Certified correlations of the spin-(1, ½) Heisenberg chain with rhombic anisotropy

Each cell n ∈ ℤ has spins aₙ and bₙ of lengths 1 and ½ (ħ = 1), and

H = Σₙ [aₙ·bₙ + bₙ·aₙ₊₁ − 0.1 [(aˣₙ)² − (aʸₙ)²]].

Bound the mean of O = (aᶻₙ)², averaged over n, in every ground state, and then other correlations.

Bounds, including those on probabilities, are rounded outwards (lower ones down, upper ones up). Widths and probabilities come from the printed bounds.

The spectrum of O runs from 0 to 1. A matrix-product state of bond dimension χ = 48 has energy at most U = −1.4819 per cell. A ground state of H is a trial state for H + tΣₙO, so if that operator's energy is at least L(t), then t⟨O⟩ ≥ L(t) − U.

For t = 0.25, that operator is the sum of the translates of

K = 0.42 a₁·b₁ + 0.58 a₂·b₂ + 0.58 b₁·a₂ + 0.42 b₂·a₃ + 0.02 [(aˣ₁)² − (aʸ₁)²] − 0.14 [(aˣ₂)² − (aʸ₂)²] + 0.02 [(aˣ₃)² − (aʸ₃)²] + 0.25 (aᶻ₂)².

The sectors of K begin at −1.3671 for even parity under Π(−1)^(s − m) and −1.358 for odd. So ⟨O⟩ ≥ (−1.368 + 1.4819)/0.25 ≥ 0.455.

For t = −2, take

K = a₁·b₁ + b₁·a₂ − 0.05 [(aˣ₁)² − (aʸ₁)²] − 0.05 [(aˣ₂)² − (aʸ₂)²] − (aᶻ₁)² − (aᶻ₂)².

The sectors of K begin at −3.3563 for even parity and −3.3563 for odd. So ⟨O⟩ ≤ (−3.357 + 1.4819)/(−2) ≤ 0.938.

Averaged over translations, any state's density matrix on the consecutive sites a₁, b₁, a₂, b₂, a₃, b₃ (written a₁…b₃) has equal marginals on its first and last four spins. Minimizing the energy over all such matrices, at round values of t picked with hindsight from the optimization below, gives:

t | L(t) | ⟨O⟩
−0.5 | −1.895 | ≤ 0.827
−0.2 | −1.6432 | ≤ 0.807
−0.1 | −1.5642 | ≤ 0.823
0.1 | −1.4285 | ≥ 0.534
0.2 | −1.3737 | ≥ 0.541
0.5 | −1.239 | ≥ 0.485

With t optimized for each side, and shown rounded, the interval closes as follows. Each row rests on separate certificates, which are not printed. Widths are fractions of the operator's spectral range.

best cluster tried of each length, by L(0) | L(0) | best t (lower, upper) | ⟨O⟩ | width | time
a₁b₁a₂ | −1.542 | 0.69, −1.54 | 0.360 to 0.937 | 58% | 0.03 s
a₁…b₂ | −1.537 | 0.60, −1.15 | 0.364 to 0.896 | 53% | 0.04 s
a₁…a₃ | −1.504 | 0.142, −0.51 | 0.503 to 0.848 | 35% | 0.2 s
a₁…b₃ | −1.4908 | 0.155, −0.197 | 0.543 to 0.807 | 26% | 0.5 s

Without any U, a₁…b₃ allows 0 to 1; with U = −1.051 (χ = 1), 0.157 to 1; with U = −1.4759 (χ = 2), 0.511 to 0.831.

The same method bounds other means. The last two columns, from the density matrix that gives L(0) and from the trial state, are uncertified.

operator | spectral range | proved on a₁…b₃ | width | at L(0) | trial state
aₙ·bₙ | 1.5 | −0.800 to −0.651 | 9.9% | −0.730 | −0.726
(aˣₙ)² − (aʸₙ)² | 2 | 0.193 to 0.413 | 11% | 0.305 | 0.304
(aᶻₙ)² | 1 | 0.543 to 0.807 | 26% | 0.672 | 0.618
aˣₙbˣₙ | 1 | −0.371 to −0.250 | 12% | −0.319 | −0.336
aᶻₙbᶻₙ | 1 | −0.317 to −0.169 | 15% | −0.238 | −0.208
aʸₙbʸₙ | 1 | −0.229 to −0.124 | 11% | −0.173 | −0.182
aˣₙaˣₙ₊₁ | 2 | 0.348 to 0.715 | 18% | 0.586 | 0.640
aᶻₙaᶻₙ₊₁ | 2 | 0.045 to 0.554 | 25% | 0.280 | 0.153
aʸₙaʸₙ₊₁ | 2 | −0.092 to 0.241 | 17% | 0.026 | 0.067

These averages over n have consequences. The spins aₙ and bₙ are entangled for at least some n, as −0.651 < −0.5, the limit for separable states. The spin aₙ has z component 0 with mean probability 19.3 to 45.7%. The sign of ⟨aʸₙaʸₙ₊₁⟩ stays open.